Casimir inequalities for a spin-(3/2, ½, ½) Heisenberg strip with three sites, one triangle and one hexagon per cell

Each cell n ∈ ℤ has spins aₙ, bₙ and cₙ of lengths 3/2, ½ and ½ (ħ = 1), and

H = Σₙ [2 (aₙ·bₙ + aₙ·aₙ₊₁ + bₙ·cₙ₊₁) + aₙ·bₙ₊₁ + cₙ·aₙ₊₂].

Bound the ground-state energy per cell, e, in exact rationals by adding angular momenta.

Bounds and percentage ranges are rounded outwards (lower ends down, upper ends up). The gap and percentages come from the printed bounds.

Averaged over n, let x = ⟨aₙ·bₙ⟩, y = ⟨aₙ·aₙ₊₁⟩, z = ⟨aₙ·bₙ₊₁⟩, u = ⟨bₙ·cₙ₊₁⟩ and v = ⟨cₙ·aₙ₊₂⟩, so that e = 2x + 2y + z + 2u + v. A block here is two groups of spins, with one coupling inside each and one between them. The pairs in a group of total length A add up to [A(A + 1) − Σs(s + 1)]/2, and groups of lengths A ≥ B have a scalar product in [−B(A + 1), AB]. A block's lowest level is a linear inequality on the means, and a linear program combines these.

Single bonds give x ≥ −5/4, y ≥ −15/4, z ≥ −5/4, u ≥ −3/4 and v ≥ −5/4, so e ≥ −5/2 − 15/2 − 5/4 − 3/2 − 5/4 = −14.

Blocks of three spins:
- (a₁ + a₂ + b₂)² ≥ 3/4 (spin ½ or more) puts its three pairs' sum at or above (3/4 − 2×15/4 − 3/4)/2, so x + y + z ≥ −15/4 (the last optimum had −25/4).
- b₁·(a₁ + c₂) ≥ −½×(2 + 1), so x + u ≥ −3/2 (was −2).
- a₂·(a₁ + a₃) ≥ −3/2×(3 + 1), so y ≥ −3 (was −15/4).
- c₂·(b₁ + a₄) ≥ −½×(2 + 1), so u + v ≥ −3/2 (was −2).
Then e = (x + y + z) + (x + u) + y + (u + v) ≥ −15/4 − 3/2 − 3 − 3/2 = −39/4 = −9.75. An optimal point is x = −5/4, y = −3, z = 1/2, u = −1/4, v = −5/4. Such blocks of four, five or six gain nothing in x, y, z, u and v alone.

Bring in the uncoupled p = ⟨bₙ·aₙ₊₁⟩ and q = ⟨aₙ·aₙ₊₂⟩, which must cancel in the end:
- With a₁ + b₂ + a₃ of length ½, 3/2, 5/2 or 7/2, 7 a₂·(a₁ + b₂ + a₃) + 3 (a₁·b₂ + a₁·a₃ + b₂·a₃) is at least −35/4 − 45/4 = −20, −105/4 − 27/4 = −33, −147/4 + 3/4 = −36 or −189/4 + 45/4 = −36, so 7x + 14y + 3z + 3p + 3q ≥ −36.
- With a₁ + a₃ and a₂ + b₂ of lengths (0, 1), (0, 2), (1, 1), (1, 2), (2, 1), (2, 2), (3, 1) or (3, 2), 3 (a₁ + a₃)·(a₂ + b₂) + a₁·a₃ + 6 a₂·b₂ is at least −45/4, 3/4, −65/4, −29/4, −69/4, −57/4, −69/4 or −69/4, so 6x + 6y + 3z + 3p + q ≥ −69/4.
- With a₁ + b₂ of length 1 or 2, −4 a₃·(a₁ + b₂) + 3 a₁·b₂ is at least −6 − 15/4 = −39/4 or −12 + 9/4 = −39/4, so 3z − 4p − 4q ≥ −39/4.
- b₁·a₂ ≤ ½×3/2, so p ≤ 3/4.
Then e = (1/14)(7x + 14y + 3z + 3p + 3q) + (1/6)(6x + 6y + 3z + 3p + q) + (1/2)(x + u) + (2/21)(3z − 4p − 4q) + (1/2)u + (u + v) − (1/3)p ≥ −18/7 − 23/8 − 3/4 − 13/14 − 3/8 − 3/2 − 1/4 = −37/4 = −9.25. An optimal point is x = −3/4, y = −21/8, z = −1/4, u = −3/4, v = −3/4, p = 3/4, q = 3/2.

All two-group blocks of up to six among nine consecutive spins (ordered a₁, b₁, c₁, a₂, …), with 24 unknowns, give e ≥ −9.0233 from 22 inequalities, a separate certificate that is not printed. The uncoupled p and q were picked with hindsight, by trying subsets of the means in this program's certificate.

From above, take products of blocks in which two groups at full length are coupled to their least total spin. The projection theorem gives the moments, and a bond between blocks has their product. Periods of 1, 2 and 3 cells were searched.
- Single spins, repeated every two cells: point a₁, b₂, c₂ up and b₁, c₁, a₂ down. Then x = −3/4, y = −9/4, z = 3/4, u = −1/4 and v = −3/4, so e ≤ −13/2 = −6.5.
- Pairs: nothing lower was found.
- Up to five spins, repeated every two cells: couple a₁ + c₂ (spin 2) with b₁ to total spin 3/2, pointing up, so that ⟨a₁·b₁⟩ = −9/8, ⟨b₁·c₂⟩ = −3/8, ⟨aᶻ₁⟩ = 27/20, ⟨cᶻ₂⟩ = 9/20 and ⟨bᶻ₁⟩ = −3/10; likewise a₂ + c₃ with b₂, pointing down. Then x = −9/8, y = −729/400, z = 81/200, u = −3/8 and v = −243/400, so e ≤ −2739/400 = −6.8475.

Numerically, locally translation-invariant density matrices on 9 spins certify e ≥ −8.563 (2 s for the best cluster tried), and a matrix-product state of bond dimension 32 certifies e ≤ −8.181 (3 s). The gap between the rational bounds −9.0233 (from all two-group blocks) and −2739/400 is 2.18, about 27% of |e| ≈ 8.181. By the numerical bounds, the rational lower bound's own error is 21 to 39% of that gap.

The matrix-product state has x = −0.867, y = −2.634, z = 0.544, u = −0.491, v = −0.742, p = 0.602 and q = 1.847 (uncertified). Its excess over −37/4, which includes its own error, is the sum of each inequality's slack times its multiplier:

inequality | slack | multiplier | product
7x + 14y + 3z + 3p + 3q ≥ −36 | 2.034 | 1/14 | 0.145
6x + 6y + 3z + 3p + q ≥ −69/4 | 1.529 | 1/6 | 0.255
x + u ≥ −3/2 | 0.142 | 1/2 | 0.071
3z − 4p − 4q ≥ −39/4 | 1.586 | 2/21 | 0.151
u ≥ −3/4 | 0.259 | 1/2 | 0.130
u + v ≥ −3/2 | 0.267 | 1 | 0.267
p ≤ 3/4 | 0.148 | 1/3 | 0.049

These products, from the rounded means, add up to 1.068.

With coupling J on the z and v bonds, e = 2x + 2y + Jz + 2u + Jv. Keep to coupled pairs. Other blocks then matter too:
- With a₁ + a₂ of length 0, 1, 2 or 3, 4 b₂·(a₁ + a₂) + a₁·a₂ is at least 0 − 15/4 = −15/4, −4 − 11/4 = −27/4, −6 − 3/4 = −27/4 or −8 + 9/4 = −23/4, so 4x + y + 4z ≥ −27/4.
- a₃·(c₁ + a₂ + a₄ + b₄) ≥ −3/2×(4 + 1), so 2y + z + v ≥ −15/2.

J | optimal x, y, z, u, v | e ≥
0 to 2 | −3/4, −3, 0, −3/4, −3/4 | −9 − (3/4)J
2 to 11/4 | 0, −11/4, −1, −1/2, −1 | −13/2 − 2J
11/4 to 8 | 3/16, −5/2, −5/4, −1/4, −5/4 | −41/8 − (5/2)J